Second-order bounds on the dipole moment μ_z of the cyclohexadienyl radical

The cyclohexadienyl radical, C₆H₇, has the SMILES C1=C[CH]C=CC1, whose order numbers its heavy atoms. Its heavy atoms are held planar, with these (x, y, z) in Å and their images under x → −x and y → −y: C1 (0, −1.26, 0.53), C2 (0, −1.23, −0.83), C3 (0, 0, −1.55), C6 (0, 0, 1.36), H on C6 (−0.87, 0, 2.05). The other hydrogens lie on the outer bisectors, with C–H = 1.09 Å. π means odd in x. Ĥ is the Coulomb Hamiltonian of 7 π electrons (36 more are frozen) in 7 orbitals: π₁² π₂² π₃² π₄¹ of Hartree–Fock (ROHF) in cc-pVDZ, and the 3 virtual π combinations closest to the STO-3G space. Its rounded integrals define a finite-basis problem, not the continuum one. Energies are in Eh, with totals counted from E(ROHF) = −231.241 Eh. The spin-averaged Fock levels are π₁ −0.579 (46% on C6), π₂ −0.424 (23% each on C2 and C4), π₃ −0.352, π₄ −0.087 (59% on C3), π₅ 0.275, π₆ 0.387 (23% each on C2 and C4) and π₇ 0.652 (47% on C6). Percentages are uncertified weights of orbitals on atoms and, below, of vectors in excitations i → a of the ROHF determinant (only the largest are listed).

ψ is the lowest of 404 ²B₁ states (in C₂v), and A is the dipole moment μ_z, Σqz over all charges q, about the centre of nuclear charge (in D). Operators are projected on these states. Enclose ⟨A⟩ in ψ with a width quadratic in the error of the trial states φ: configuration interaction with at most a given number of unpaired electrons, the seniority. A sharp floor under the second level may be used. Bounds are rounded outwards. Widths are taken from the printed bounds; other table entries, intermediate steps and diagnostics use unrounded values.

As exceptions, shares of the width and ratios quoted in the text come from the printed numbers. The bound s on the sine of φ's angle to ψ is rounded up.

The one-electron matrix of A has the rounded eigenvalues −10.59, −6.69, −2.95, −2.75, 3.45, 3.5, 7.12, and the frozen electrons add 9.02. Filling the unrounded ones from either end with 4 up spins and 3 down spins gives A₋ = −34.2 ≤ A ≤ A₊ = 34.4. The second ²B₁ level (51% π₂ → π₄), rounded down, is β = 0.114. A verified Cholesky factorization of Ĥ − β plus a rank-one term proves that only ψ lies below it (this step needs the whole matrix, and is not timed below). Let E and a be the means in φ, r = (Ĥ − E)φ, σ = ‖r‖ and f = (A − a)φ. By Temple and Eckart, the sine of φ's angle to ψ is at most s = σ/√(σ² + (β − E)²).

For x ⊥ φ, subtracting [Ĥ, |x⟩⟨φ| − |φ⟩⟨x|] from A leaves ⟨A⟩ unchanged since ψ is an eigenstate (the hypervirial theorem). In φ, the mean becomes a′ = a − 2⟨r, x⟩ and the spread ρ = ‖f − Kx‖, where K is Ĥ − E projected off φ. Splitting ψ along and across φ then puts ⟨A⟩ between a′ ∓ 2sρ + s²(A∓ − a′ ∓ 2σ‖x‖), and solving Kx ≈ f removes the term linear in s.

Seniority 5 has E = −0.0683 and σ = 0.01086, so s = 0.01086/√(0.01086² + 0.1823²) ≈ 0.0595. It has a = 0.364, ‖f‖ = 6.124 and ⟨r, f⟩ = −2.08×10⁻⁵. On f, K has mean 0.48696 and root mean square 0.51151, so the best multiple is x = (0.48696/0.51151²) f = 1.86 f, with ρ = 6.124×√(1 − (0.48696/0.51151)²) ≈ 1.87. With x minimizing ρ among m vectors f, Kf, …:
m | ms | ρ | ‖x‖ | a′ | 2sρ | lower | upper
0 | – | 6.12 | 0 | 0.364 | 0.728 | −0.5 | 1.3
1 | 0.7 | 1.87 | 11.4 | 0.364 | 0.223 | 0.01 | 0.71
2 | 2 | 0.732 | 13.3 | 0.364 | 0.0871 | 0.15 | 0.58
4 | 3 | 0.371 | 13.8 | 0.364 | 0.0441 | 0.19 | 0.53
8 | 5 | 0.0697 | 14.3 | 0.364 | 0.00829 | 0.23 | 0.50
16 | 7 | 0.000320 | 14.3 | 0.364 | 3.80×10⁻⁵ | 0.24 | 0.49

At m = 8 the bounds are 0.364 − 0.00829 − 0.00354×(34.56 + 0.31) and 0.364 + 0.00829 + 0.00354×(34.04 + 0.31). The two terms in ρ are then 6.1% of the width, against 81% at m = 0. The last x is 47% π₂ → π₄, 23% π₃ → π₅ and 13% π₄ → π₆, and its largest contribution to a′ − a is 0.00050 (π₁ π₂ π₃ → π₅ π₆ π₇).

Diagonalization gives 0.36, from which these errors are counted. Each row uses the first m within 15% of its best width (before clipping to A's range), and the last column divides its width by 0.0331, the distance from ROHF's 0.3314 to the uncertified true 0.3645 (A₋ or A₊ marks a bound no better than that):
φ | dimension | σ | s | error of a | of the last a′ | width at m = 0 | m used | lower | upper | relative width
ROHF | 1 | 0.232 | 0.898 | −0.033 | 0.13 | 69 | 1 | A₋ | A₊ | 2100
seniority 1 | 100 | 0.205 | 0.842 | −0.036 | 0.089 | 69 | 1 | −34 | A₊ | 2100
seniority 3 | 280 | 0.151 | 0.681 | 0.049 | −0.0024 | 50 | 2 | −20 | 20 | 1200
seniority 5 | 390 | 0.0109 | 0.0595 | −0.00049 | 9.5×10⁻⁶ | 1.8 | 8 | 0.23 | 0.50 | 8.2

From seniority 1 to seniority 5, s falls 14-fold, the plain width 38-fold and the corrected one 250-fold. Every interval contains the ROHF value, 0.331, so the direction of the correlation shift is not decided. ⟨A⟩ is positive, as seniority 5 is the first to prove. Of the uncertified shift, 0.0331, changes of occupation (chiefly π₁ −0.016, π₂ −0.055, π₃ −0.086, π₅ +0.087 and π₆ +0.057) supply 0.0470. The other −0.0139 is off-diagonal, A_pq times the density matrix, with its largest terms from π₂–π₄ (2×3.98×0.0450 ≈ 0.36), π₄–π₆ (2×3.68×(−0.0449) ≈ −0.33) and π₁–π₂ (2×3.52×(−0.0142) ≈ −0.10).